A moment hierarchy for spins 5/2 on a 24-site fragment of the honeycomb lattice

All 24 sites have spin s = 5/2. H = Σ J Sᵢ·Sⱼ over 30 bonds:
J = 1 on 1–2, 1–4, 2–5, 3–4, 3–7, 4–8, 5–6, 5–9, 6–10, 7–11, 8–9, 8–12, 9–13, 10–14, 11–12, 11–15, 12–16, 13–14, 13–17, 14–18, 15–19, 16–17, 16–20, 17–21, 18–22, 19–20, 20–23, 21–22, 21–24, 23–24
It has 4.7×10¹⁸ states and 12 site symmetries. Enclose its ground-state energy E₀.

Bounds are rounded outwards (lower ones down, upper ones up). Gaps and percentages come from the printed bounds.

Luttinger–Tisza. As a matrix, J + diag(μ) ⪰ 0 for μ = 2 on {1,2,3,6,7,10,15,18,19,22,23,24} and 3 on {4,5,8,9,11,12,13,14,16,17,20,21}. Then H + ½Σ μSᵢ² is a sum of squares, and E₀ ≥ −½Σ μ s(s+1) = −½(12×2×8.75 + 12×3×8.75) ≥ −262.50. With s² instead, unentangled states have ⟨H⟩ ≥ −187.50.

Or split H into solvable pieces and their symmetry images, and add up the minima. S(A) sums the spins on the sites A:
  0.5 S₄·S(1,3,8) ≥ −0.5×(5/2)×(15/2 + 1) = −10.625 [6 images]
  0.5 S₈·S(4,9,12) ≥ −0.5×(5/2)×(15/2 + 1) = −10.625 [6 images]
  0.5 S₁·S(2,4) ≥ −0.5×(5/2)×(5 + 1) = −7.5 [12 images]
Pairs in several pieces get their full J: 2×0.5 = 1 on 1–2, 1–4, 4–8, 8–9 (and pairs equivalent by symmetry). So E₀ ≥ −6×10.625 − 6×10.625 − 12×7.5 = −217.5. Luttinger–Tisza's optimum would make 0.5 S₄·S(1,3,8) ≈ −13.1, below its minimum.

Matrix-product states of spin 0 keeping 10, 30, 100 and 300 multiplets (70 s) certify E₀ ≤ −205.61, −207.91, −208.35 and −208.39. From below, minimize ⟨H⟩ over moments that obey ⟨O†O⟩ ≥ 0 for O in a growing span of operators, and two commutator conditions that any ground state meets. Quadratics are Sᵢ·Sⱼ, Sᵢ×Sⱼ and the symmetric traceless tensors SᵢᵃSⱼᵇ (also with i = j). Gaps are relative to the best trial energy, −208.39:
  the identity and the 24 spins, which is Luttinger–Tisza with the best μ (31 moments, <0.1 s): E₀ ≥ −262.50, gap 26%
  + quadratics on the 30 bonds (246 moments, 0.2 s): E₀ ≥ −210.25, gap 0.89%
  + quadratics on 78 pairs within distance 2 (876 moments, 1 s): E₀ ≥ −209.41, gap 0.49%
  + quadratics on 135 pairs within distance 3 (1912 moments, 7 s): E₀ ≥ −209.07, gap 0.33%
  + ⟨[H, Sᵢ·Sⱼ×Sₖ]⟩ = 0 on connected sites (1912 moments, 7 s): no gain at this precision
  + ⟨[O†, [H, O]]⟩ ≥ 0 on bonds (1912 moments, 8 s): no gain at this precision
  + Sᵢ(Sⱼ·Sₖ) and Sᵢ·Sⱼ×Sₖ on connected sites (4051 moments, 33 s): E₀ ≥ −208.59, gap 0.096%
So −8.692 ≤ E₀/24 ≤ −8.682. Entanglement gains at least −187.5 + 208.39 = 20.89, and the enclosure's width, 0.2, is 0.96% of that.

The quadratics gain 53.43 in reaching −209.07. That bound falls to −213.13 (8% of the gain lost) without Sᵢ·Sⱼ, falls to −246.63 (70% of the gain lost) without Sᵢ×Sⱼ and barely changes without the tensors.

Uncertified mean ⟨Sᵢ·Sⱼ⟩ in the last relaxation (trial state in brackets), for 90 of the 276 pairs:
  distance 1: −7.40 (−7.39) on 6 pairs like 1–2, −6.92 (−6.92) on 12 pairs like 1–4, −6.72 (−6.72) on 6 pairs like 4–8, −6.80 (−6.79) on 6 pairs like 8–9
  distance 2: 5.69 (5.70) on 6 pairs like 1–3, 5.83 (5.83) on 12 pairs like 1–5, 5.79 (5.80) on 12 pairs like 1–8
  distance 3: −5.52 (−5.53) on 12 pairs like 1–6
  distance 4: 5.27 (5.27) on 6 pairs like 1–10
  distance 5: −5.16 (−5.17) on 12 pairs like 1–14
The pieces' gap of 4.4% arises as the trial state's unrounded correlations give 0.5 S₄·S(1,3,8) ≈ −10.28 against −10.625, 0.5 S₈·S(4,9,12) ≈ −10.15 against −10.625 and 0.5 S₁·S(2,4) ≈ −7.15 against −7.5.

With ⟨H⟩ at most the trial energy, quadratics and commutators certify that in any ground state ⟨Sᵢ·Sⱼ⟩, averaged over the 6 pairs like 4–8, is in [−6.9, −6.44], below the unentangled limit −6.25. Likewise S(S+1) ≤ 13.2, so the total spin is at most 3. As no loop is frustrated, Lieb–Mattis does better, and gives exactly 0.